Slowest relaxation of a stirred mixture of 4 species

N particles react by
2A ⇌ 2D, k = 9 forward, 4 back
2B ⇌ 2C, k = 18 forward, 2 back
B + C ⇌ B + D, k = 1 forward, 1 back
2C ⇌ C + D, k = 2 forward, 2 back
at rates k·nn′/N, or k·n(n − 1)/N for like reactants. Bound the master equation's least nonzero decay rate Δ, over all compositions, as N → ∞.

All bounds are rounded outwards (lower ones down, upper ones up). The percentage width comes from the printed bounds.

Write dp/dt = −Hp/N. Detailed balance holds at A:B:C:D = 2:1:3:3, so H is similar to a sum of positive terms hᵢⱼ, one for each pair of particles. Two particles: H = [[18,−8], [−18,8]] on AA,DD; H = [[36,−4,0], [−36,8,−2], [0,−4,2]] on BB,CC,CD; H = [[1,−1], [−1,1]] on BC,BD; and H = 0 on any other pair. So a pair term has norm at most 40.465.

Upper bounds. The fractions obey a′ = −18a² + 8d², b′ = −36b² + 4c², c′ = 36b² − bc + bd − 6c² + 2cd, d′ = 18a² + bc − bd + 2c² − 2cd − 8d². Near an equilibrium, linear observables are eigenfunctions up to an error of order 1/√N, so each nonzero eigenvalue x of the linearized dynamics is at least Δ. Among the species present, its matrix is minus the Jacobian. For absent species it is instead minus the rate matrix of one such particle in that background, which counts as lost when a reaction leaves two of them. For example, by composition A:B:C:D,
2:0:0:3 has [[72,0,0,−48], [0,3,0,0], [0,0,6,0], [−72,0,0,48]]/5, x(5x − 3)(5x − 6)(x − 24) = 0, so Δ ≤ 3/5.
2:1:3:3 has [[72,0,0,−48], [0,72,−24,0], [0,−72,31,−7], [−72,0,−7,55]]/9, x(9x³ − 230x² + 1560x − 1344) = 0, so Δ ≤ 1.005.

Lower bounds. H² sums products of pair terms that coincide (≥ 0), share one particle (T) or are disjoint (R ≥ 0). If T + tR ≥ κH for n particles and some fixed t, averaging over the n-subsets of N particles gives T + tR(n − 3)/(N − 3) ≥ κH(N − 2)/(n − 2). For large N the left side is at most H², so Δ ≥ κ/(n − 2). For n = 3, κ is the least generalized eigenvalue away from the zero mode. On the classes of connected states on which H acts:
AAA,ADD: H = [[54,−8], [−54,8]], T = [[1944,−288], [−1944,288]], κ = 36
AAB,BBB,BCC,BCD,BDD: H = [[18,0,0,0,−8], [0,108,−4,0,0], [0,−108,10,−3,0], [0,0,−6,4,−2], [−18,0,0,−1,10]], T = [[0,0,0,8,−16], [0,7776,−296,4,0], [0,−7992,330,−20,6], [36,216,−40,20,−24], [−36,0,6,−12,34]], 3κ⁴ − 232κ³ + 1100κ² + 3384κ − 14848 = 0, κ = −3.700
AAC,BBC,BBD,CCC,CCD,CDD: H = [[18,0,0,0,0,−8], [0,38,−2,−12,0,0], [0,−2,38,0,−4,0], [0,−36,0,24,−4,0], [0,0,−36,−12,12,−4], [−18,0,0,0,−4,12]], T = [[0,0,0,0,32,−32], [0,436,−148,−216,40,0], [0,−148,148,72,−24,0], [0,−648,216,408,−104,16], [72,360,−216,−312,112,−56], [−72,0,0,48,−56,72]], 21κ⁵ − 576κ⁴ + 3060κ³ + 11632κ² − 96384κ + 137216 = 0, κ = −5.249
AAD,DDD: H = [[18,−24], [−18,24]], T = [[288,−384], [−288,384]], κ = 16
ABB,ACC,ACD: H = [[36,−4,0], [−36,8,−2], [0,−4,2]], T = [[0,0,0], [0,0,0], [0,0,0]], κ² = 0, κ = 0
ABC,ABD: H = [[1,−1], [−1,1]], T = [[0,0], [0,0]], κ = 0
That proves nothing.
For n = 4, t = 1, κ is the least generalized eigenvalue away from the zero mode. On the classes of connected states on which H acts:
AAAA,AADD,DDDD: H = [[108,−8,0], [−108,26,−48], [0,−18,48]], T + R = [[9720,−864,384], [−11664,1728,−2304], [1944,−864,1920]], κ² − 130κ + 3456 = 0, κ = 65 − √769
AAAB,ABBB,ABCC,ABCD,ABDD: H = [[54,0,0,0,−8], [0,108,−4,0,0], [0,−108,10,−3,0], [0,0,−6,4,−2], [−54,0,0,−1,10]], T + R = [[1944,0,0,8,−304], [0,7776,−296,4,0], [0,−7992,330,−20,6], [108,216,−40,20,−24], [−2052,0,6,−12,322]], 3κ⁴ − 340κ³ + 9452κ² − 37944κ − 4768 = 0, κ = −0.1219
AAAC,ABBC,ABBD,ACCC,ACCD,ACDD: H = [[54,0,0,0,0,−8], [0,38,−2,−12,0,0], [0,−2,38,0,−4,0], [0,−36,0,24,−4,0], [0,0,−36,−12,12,−4], [−54,0,0,0,−4,12]], T + R = [[1944,0,0,0,32,−320], [0,436,−148,−216,40,0], [0,−148,148,72,−24,0], [0,−648,216,408,−104,16], [216,360,−216,−312,112,−56], [−2160,0,0,48,−56,360]], 21κ⁵ − 1332κ⁴ + 23796κ³ − 122720κ² + 100032κ + 169472 = 0, κ = −0.7947
AAAD,ADDD: H = [[54,−24], [−54,24]], T + R = [[2808,−1248], [−2808,1248]], κ = 52
the 11 states connected to AABB: κ = −4.361
the 8 states connected to AABC: κ = −4.167
That proves nothing.

Lower bounds on Δ as n grows. Knabe's version uses only the n-particle gap ε and the pair term's norm, and the other columns are κ/(n − 2):
n | largest matrix | gap ε of H ≥ | Knabe (ε − 40.465)/(n − 2) | t = 0 | t = 1 | t = 100 | seconds
3 | 6 | 1.9 | none | fails (≈ −5.2) | fails (≈ −5.2) | fails (≈ −5.2) | 0.02
4 | 11 | 2.127 | none | fails (≈ −3.0) | fails (≈ −2.2) | fails (≈ −1.3) | 0.02
5 | 17 | 2.479 | none | fails (≈ −1.9) | fails (≈ −1.1) | fails (≈ −0.27) | 0.02
7 | 36 | 3.307 | none | fails (≈ −0.91) | fails (≈ −0.32) | 0.332 | 0.05
10 | 85 | 4.749 | none | fails (≈ −0.21) | 0.0494 | 0.551 | 0.1
15 | 232 | 7.596 | none | fails (≈ −0.056) | 0.313 | 0.589 | 0.6

So 0.589 ≤ Δ ≤ 3/5, a width of 1.8% of the upper bound. A worst state (uncertified) at n = 15, t = 100 has mean composition 37:7:<1:56%, against 40:0:0:60% for the best equilibrium above.